Tangent bounds for a 2D quantum dot with 7 spin-polarized electrons at coupling 1/2

In the 2D continuum and in oscillator units, 7 spin-polarized electrons have H = Σ (pᵢ² + rᵢ²)/2 + Σ 1/(2rᵢⱼ), with 21 pairs. Bound the lowest energy E.

Final and intermediate bounds are rounded outwards (lower ones down, upper ones up), with their coefficients rounded in the safe direction. Gaps come from the printed bounds.

1. No repulsion. The shells hold 1, 2, 3, 1, with eleven quanta in all, so E ≥ 11 + 7 = 18.

2. One tangent. 1/r is convex in r², so 1/r ≥ 3/(2d) − r²/(2d³) for any d > 0, which leaves a solvable oscillator. The sum of rᵢⱼ² is the particle number times the sum of squared distances from the centre of mass, so only the relative modes soften, to a frequency Ω. Here Ω² = 1 − 3.5/d³ and the constant is 15.75/d. Filling shells, the relative modes give at least 17Ω. At and near the optimized d:
d = 2.3: Ω = √(1 − 3.5/2.3³) ≥ 0.8440 and E ≥ 1 + 17·0.8440 + 15.75/2.3 ≥ 22.195
d = 2.5: Ω = √(1 − 3.5/2.5³) ≥ 0.8809 and E ≥ 1 + 17·0.8809 + 15.75/2.5 ≥ 22.275
d = 3.2: Ω = √(1 − 3.5/3.2³) ≥ 0.9450 and E ≥ 1 + 17·0.9450 + 15.75/3.2 ≥ 21.986

3. A determinant. Fill the unit oscillator's orbitals, labelled by right and left circular quanta: (0,0) (1,0) (0,1) (2,0) (1,1) (0,2) (3,0) for all spins parallel. The pair distribution follows from the form factors ⟨a|e^(ik·r)|b⟩, quoted without e^(−x/2), where x = k²/2. Each mode contributes the Laguerre polynomial Lₙ(y) on the diagonal, and the squared modulus (m!/n!)y^(n−m)[Lₘ^(n−m)(y)]² between m < n quanta, with y = x/2.
The diagonal form factors sum to 7 − 11x/2 + 7x²/8 − x³/48, whose square is 49 − 77x + 85x²/2 − 119x³/12 + 191x⁴/192 − 7x⁵/192 + x⁶/2304.
Exchange removes the sum of all squared moduli, 7 + 19x²/4 − x³ + 47x⁴/192 + x⁵/192 + x⁶/2304.
Halving the rest, Σ⟨e^(ik·rᵢⱼ)⟩ = (21 − 77x/2 + 151x²/8 − 107x³/24 + 3x⁴/8 − x⁵/48)e^(−x). By Fourier transformation, xʲe^(−x) adds to ⟨rˢ⟩ the Gaussian's value times (−s/2)(1 − s/2)…(j − 1 − s/2).
In Σ⟨1/rᵢⱼ⟩ the powers of x count as 1, 1/2, 3/4, 15/8, … times √(π/2), which gives (21 − 77/4 + 453/32 − 535/64 + 315/128 − 315/512)·√(π/2) ≤ 11.772.
No particle can lose a quantum, so the centre of mass is in its ground state, and the relative motion has the oscillator energy 11 + 6 = 17, half of it kinetic.

4. The upper bound. Stretching only the relative coordinates by t gives ⟨H⟩ ≤ 1 + 17/(2t²) + 17t²/2 + 5.886/t. At t = 1.08, E ≤ 23.652.

Result: 22.275 ≤ E ≤ 23.652. The gap is 24.4% of the trial energy's rise above step 1, 5.652. The trial state's pairs have an rms distance of 1.08·√(7·17/21) ≈ 2.57 and a mean 1/r of 0.519, where step 2's tangent at d = 2.5 credits them with 0.389.

The single tangent and the same determinant at other couplings, with gaps relative to the upper bound's rise above 18:
Coupling 0.1: 18.8764 ≤ 1 + 17·√(1 − 0.7/2.4³) + 3.15/2.4 ≤ E ≤ 1 + (17/2)(1.017² + 1/1.017²) + 1.1772/1.017 ≤ 19.1672, a gap of 24.9%
Coupling 0.3: 20.5963 ≤ 1 + 17·√(1 − 2.1/2.5³) + 9.45/2.5 ≤ E ≤ 1 + (17/2)(1.05² + 1/1.05²) + 3.5316/1.05 ≤ 21.4445, a gap of 24.6%
Coupling 0.75: 24.322 ≤ 1 + 17·√(1 − 5.25/2.6³) + 23.625/2.6 ≤ E ≤ 1 + (17/2)(1.12² + 1/1.12²) + 8.829/1.12 ≤ 26.322, a gap of 24.0%
Coupling 1.25: 28.257 ≤ 1 + 17·√(1 − 8.75/2.74³) + 39.375/2.74 ≤ E ≤ 1 + (17/2)(1.2² + 1/1.2²) + 14.715/1.2 ≤ 31.406, a gap of 23.5%
Coupling 2.5: 37.344 ≤ 1 + 17·√(1 − 17.5/3.04³) + 78.75/3.04 ≤ E ≤ 1 + (17/2)(1.35² + 1/1.35²) + 29.43/1.35 ≤ 42.956, a gap of 22.5%

Second case. 7 spin-polarized electrons have H = Σ (pᵢ² + rᵢ²)/2 + Σ 4/rᵢⱼ, with 21 pairs.

1. No repulsion. As in the last case.

2. One tangent. Here Ω² = 1 − 28/d³ and the constant is 126/d. Filling shells, the relative modes give at least 17Ω. At and near the optimized d:
d = 3.35: Ω = √(1 − 28/3.35³) ≥ 0.5052 and E ≥ 1 + 17·0.5052 + 126/3.35 ≥ 47.20
d = 4.2: Ω = √(1 − 28/4.2³) ≥ 0.7887 and E ≥ 1 + 17·0.7887 + 126/4.2 ≥ 44.40

3. A determinant. As in the last case.

4. The upper bound. Stretching only the relative coordinates by t gives ⟨H⟩ ≤ 1 + 17/(2t²) + 17t²/2 + 47.088/t. At t = 1.5, E ≤ 55.30.

Result: 47.20 ≤ E ≤ 55.30. The gap is 21.7% of the trial energy's rise above step 1, 37.3. The trial state's pairs have an rms distance of 1.5·√(7·17/21) ≈ 3.57 and a mean 1/r of 0.374, where step 2's tangent at d = 3.35 credits them with 0.278.

The single tangent and the same determinant at other couplings, with gaps relative to the upper bound's rise above 18:
Coupling 0.8: 24.725 ≤ 1 + 17·√(1 − 5.6/2.6³) + 25.2/2.6 ≤ E ≤ 1 + (17/2)(1.13² + 1/1.13²) + 9.4176/1.13 ≤ 26.845, a gap of 24.0%
Coupling 2.4: 36.648 ≤ 1 + 17·√(1 − 16.8/3³) + 75.6/3 ≤ E ≤ 1 + (17/2)(1.34² + 1/1.34²) + 28.2528/1.34 ≤ 42.081, a gap of 22.6%
Coupling 6: 59.10 ≤ 1 + 17·√(1 − 42/3.7³) + 189/3.7 ≤ E ≤ 1 + (17/2)(1.7² + 1/1.7²) + 70.632/1.7 ≤ 70.06, a gap of 21.1%
Coupling 10: 80.17 ≤ 1 + 17·√(1 − 70/4.26³) + 315/4.26 ≤ E ≤ 1 + (17/2)(1.95² + 1/1.95²) + 117.72/1.95 ≤ 95.93, a gap of 20.2%
Coupling 20: 124.08 ≤ 1 + 17·√(1 − 140/5.27³) + 630/5.27 ≤ E ≤ 1 + (17/2)(2.4² + 1/2.4²) + 235.44/2.4 ≤ 149.54, a gap of 19.4%